Ising model on the honeycomb bilayer, with J₁, J₁′, J₂, J₃ and J₄′

The infinite honeycomb bilayer consists of the integer points (x, y, z) with z = 0 or 1 and x − y not divisible by 3, with metric R² = x² + xy + y² + z². Each site has a spin σ = ±1, and H = Σ J σᵢσⱼ, counting each pair once, with couplings labelled by symmetry class.

class | R² | example | pairs per site
1 | 1 | (1,0,0) to (0,1,0), Δz = 0 | 3/2
1′ | 1 | (1,0,0) to (1,0,1), Δz = ±1 | 1/2
2 | 2 | (0,1,0) to (1,0,1) | 3/2
3 | 3 | (2,0,0) to (0,1,0) | 3
4′ | 4 | (−1,0,0) to (1,0,0), Δz = 0 | 3/2

Bound the ground-state energy per site, E₀, for (J₁, J₁′, J₂, J₃, J₄′) = (6, −3, 3, 3, 1), (3, 2, 1, 3, −1), (−3, 1, 2, 1, 1) and (−12, −13, −5, 1, 4).

With spatial averages C = ⟨σᵢσⱼ⟩, the energy per site is E = (3/2)J₁C₁ + (1/2)J₁′C₁′ + (3/2)J₂C₂ + 3J₃C₃ + (3/2)J₄′C₄′. An inequality that holds in every state of a small cluster can be averaged over all the cluster's symmetry images. That makes it a linear constraint on these moments in any configuration, periodic or not. Below, a, b, c, … are the values on a cluster's sites, in order, and brackets give the classes of their pairs. Each step adds a constraint that the last optimum violates, and minimizes E again. The steps were picked from a wider search, with the final certificate known.

For (6, −3, 3, 3, 1), E = 9C₁ − (3/2)C₁′ + (9/2)C₂ + 9C₃ + (3/2)C₄′. Term by term, E ≥ −51/2 at the moments (C₁, C₁′, C₂, C₃, C₄′) = (−1, 1, −1, −1, −1).
On the triangle a (1,0,0), b (2,0,0), c (0,1,0) [ab, ac in class 1; bc in 3], ⟨(a+b+c)²⟩ = 3 + 4C₁ + 2C₃ ≥ 1, as the sum is odd, so L₁ = 1 + 2C₁ + C₃ ≥ 0. It was −2 at the last optimum; now linear programming gives E ≥ −33/2 at (0, 1, −1, −1, −1).
On the triangle a (2,0,0), b (0,1,0), c (1,0,1) [ac, bc in 2; ab in 3], (a+b+c)² ≥ 1 gives L₂ = 1 + 2C₂ + C₃ ≥ 0. It was −2; now E ≥ −12 at (0, 1, 0, −1, −1).
On (1,−1,0), (2,0,0), (0,1,0) [all pairs in class 3], (a+b+c)² ≥ 1 gives L₃ = 1 + 3C₃ ≥ 0. It was −2; now E ≥ −21/2 at (−1/3, 1, −1/3, −1/3, −1).
On (−1,0,0), (1,0,0), (0,1,0) [bc in 1; ac in 3; ab in 4′], (a+b+c)² ≥ 1 gives L₄ = 1 + C₁ + C₃ + C₄′ ≥ 0. It was −2/3; now E ≥ −19/2 at (−1/3, 1, −1/3, −1/3, −1/3).
On a (1,0,0), b (2,0,0), c (0,1,0), d (2,1,0), e (0,2,0) [ab, ac, bd, ce in 1; ad, ae, bc, de in 3; be, cd in 4′], ⟨(a+b+c+d+e)²⟩ = 5 + 8C₁ + 8C₃ + 4C₄′ ≥ 1, so L₅ = 1 + 2C₁ + 2C₃ + C₄′ ≥ 0. It was −2/3; now E ≥ −17/2 at (−1/3, 1, −1/3, −1/3, 1/3).
The certificate is E + 17/2 = 3L₁ + (9/4)L₂ + (1/4)L₃ + (3/2)L₅ + (3/2)(1 − C₁′), in which no term is negative. From above, a search of periodic cells suggests σ = −1 only where 4x − y ≡ 1, 2, 4, 11 mod 12 (16-site cell). Per cell 16 of 24, 0 of 8, 16 of 24, 32 of 48 and 8 of 24 pairs are antiparallel, which matches the optimum, so E₀ = −17/2.
Relative to the ordering energy (a uniformly random configuration’s energy minus this one’s), 17/2, the gap went 200%, 94%, 41%, 24%, 12%, 0, and dropping one constraint reopens it to 32% (L₁), 35% (L₂), 5.9% (L₃) or 12% (L₅). For general couplings the multipliers are (3J₁ − 6J₄′)/4 on L₁, 3J₂/4 on L₂, (4J₃ − J₁ − J₂ − 2J₄′)/4 on L₃, 3J₄′/2 on L₅ and −J₁′/2 on (1 − C₁′). Varying J₁′ alone, the proof holds for J₁′ ≤ 0.

For (3, 2, 1, 3, −1), E = (9/2)C₁ + C₁′ + (3/2)C₂ + 9C₃ − (3/2)C₄′. With L₁ to L₅, E ≥ −15/2 at (−1/3, −1, −1/3, −1/3, 1).
On (1,0,0), (0,1,0), (1,0,1) [ab in 1; ac in 1′; bc in 2], (a+b+c)² ≥ 1 gives L₆ = 1 + C₁ + C₁′ + C₂ ≥ 0. It was −2/3; now E ≥ −41/6 at (−1/3, −1/3, −1/3, −1/3, 1).
On a (1,−1,0), b (1,0,0), c (2,0,0), d (0,1,0), e (1,0,1) [ab, bc, bd in 1; be in 1′; ae, ce, de in 2; ac, ad, cd in 3], ⟨(a+b+c+d+e)²⟩ = 5 + 6C₁ + 2C₁′ + 6C₂ + 6C₃ ≥ 1, so L₇ = 2 + 3C₁ + C₁′ + 3C₂ + 3C₃ ≥ 0. It was −4/3; now E ≥ −13/2 at (−1/3, −1, 1/3, −1/3, 1).
The certificate is E + 13/2 = (3/2)L₁ + 2L₃ + (1/2)L₇ + (1/2)(1 + C₁′) + (3/2)(1 − C₄′). Take σ = −1 only where x + y + z ≡ 0 mod 2 (8-site cell). Per cell 8 of 12, 4 of 4, 4 of 12, 16 of 24 and 0 of 12 pairs are antiparallel, which matches the optimum, so E₀ = −13/2.
Relative to the ordering energy, 13/2, the gap went 15%, 5.1%, 0, and dropping one constraint reopens it to 15% (L₁), 62% (L₃) or 5.1% (L₇). The simpler choice of σ = −1 only where x − y ≡ 1 mod 3 (4-site cell) has moments (−1, 1, −1, 1, −1), so the certificate's nonzero terms are L₃ = 4, 1 + C₁′ = 2 and 1 − C₄′ = 2, and it lies 2·4 + (1/2)·2 + (3/2)·2 = 12 above the lower bound.

For (−3, 1, 2, 1, 1), E = −(9/2)C₁ + (1/2)C₁′ + 3C₂ + 3C₃ + (3/2)C₄′. With L₁ to L₇, E ≥ −17/2 at (1, −1, −1/3, −1/3, −1).
On the sites of L₁, (b+c−a)² ≥ 1 gives L₈ = 1 − 2C₁ + C₃ ≥ 0. It was −4/3; now E ≥ −13/2 at (1, −1, −1, 1, −1).
On the sites of L₄, (a+b−c)² ≥ 1 gives L₉ = 1 − C₁ − C₃ + C₄′ ≥ 0. It was −2; now E ≥ −11/2 at (1/3, −1, −1/3, −1/3, −1).
The certificate is E + 11/2 = (3/2)L₂ + 2L₈ + (1/2)L₉ + (1/2)(1 + C₁′) + (1 + C₄′). Take σ = −1 only where x − y + 2z ≡ 0, 1, 2 mod 6 (8-site cell). Per cell 4 of 12, 4 of 4, 8 of 12, 16 of 24 and 12 of 12 pairs are antiparallel, which matches the optimum, so E₀ = −11/2.
Relative to the ordering energy, 11/2, the gap went 55%, 18%, 0, and dropping one constraint reopens it to 18% (L₂), 36% (L₈) or 18% (L₉). For general couplings the multipliers are 3J₂/4 on L₂, (4J₃ − 2J₁ − J₂)/4 on L₈, (J₂ − J₁ − 4J₃)/2 on L₉, J₁′/2 on (1 + C₁′) and (J₁ − J₂ + 4J₃ + 3J₄′)/2 on (1 + C₄′). Varying J₂ alone, the proof holds for 1 ≤ J₂ ≤ 4. Above 4 the structure is beaten by σ = −1 only where z ≡ 1 mod 2 (4-site cell), with moments (1, −1, −1, 1, 1).

For (−12, −13, −5, 1, 4), E = −18C₁ − (13/2)C₁′ − (15/2)C₂ + 3C₃ + 6C₄′. With L₁ to L₉, E ≥ −27 at (1/3, 1, 1, −1/3, −1).
On the sites of L₆, (a+b−c)² ≥ 1 gives L₁₀ = 1 + C₁ − C₁′ − C₂ ≥ 0. It was −2/3; now E ≥ −23 at (1, 1, 1, 1, 1).
The certificate is E + 23 = 9L₈ + 6L₉ + 6L₁₀ + (1/2)(1 − C₁′) + (3/2)(1 − C₂). Take σ = +1 everywhere. Per cell 0 of 6, 0 of 2, 0 of 6, 0 of 12 and 0 of 6 pairs are antiparallel, which matches the optimum, so E₀ = −23.
Relative to the ordering energy, 23, the gap went 17%, 0, and dropping one constraint reopens it to 52% (L₈), 52% (L₉) or 17% (L₁₀). As C₁ = 1 + L₁₀ − (1 − C₁′) − (1 − C₂), and C₁ ≤ 1 always, any configuration within ε of E₀ has 1 − 2ε ≤ C₁ ≤ 1.

The searches whose results were kept took 0.6 s.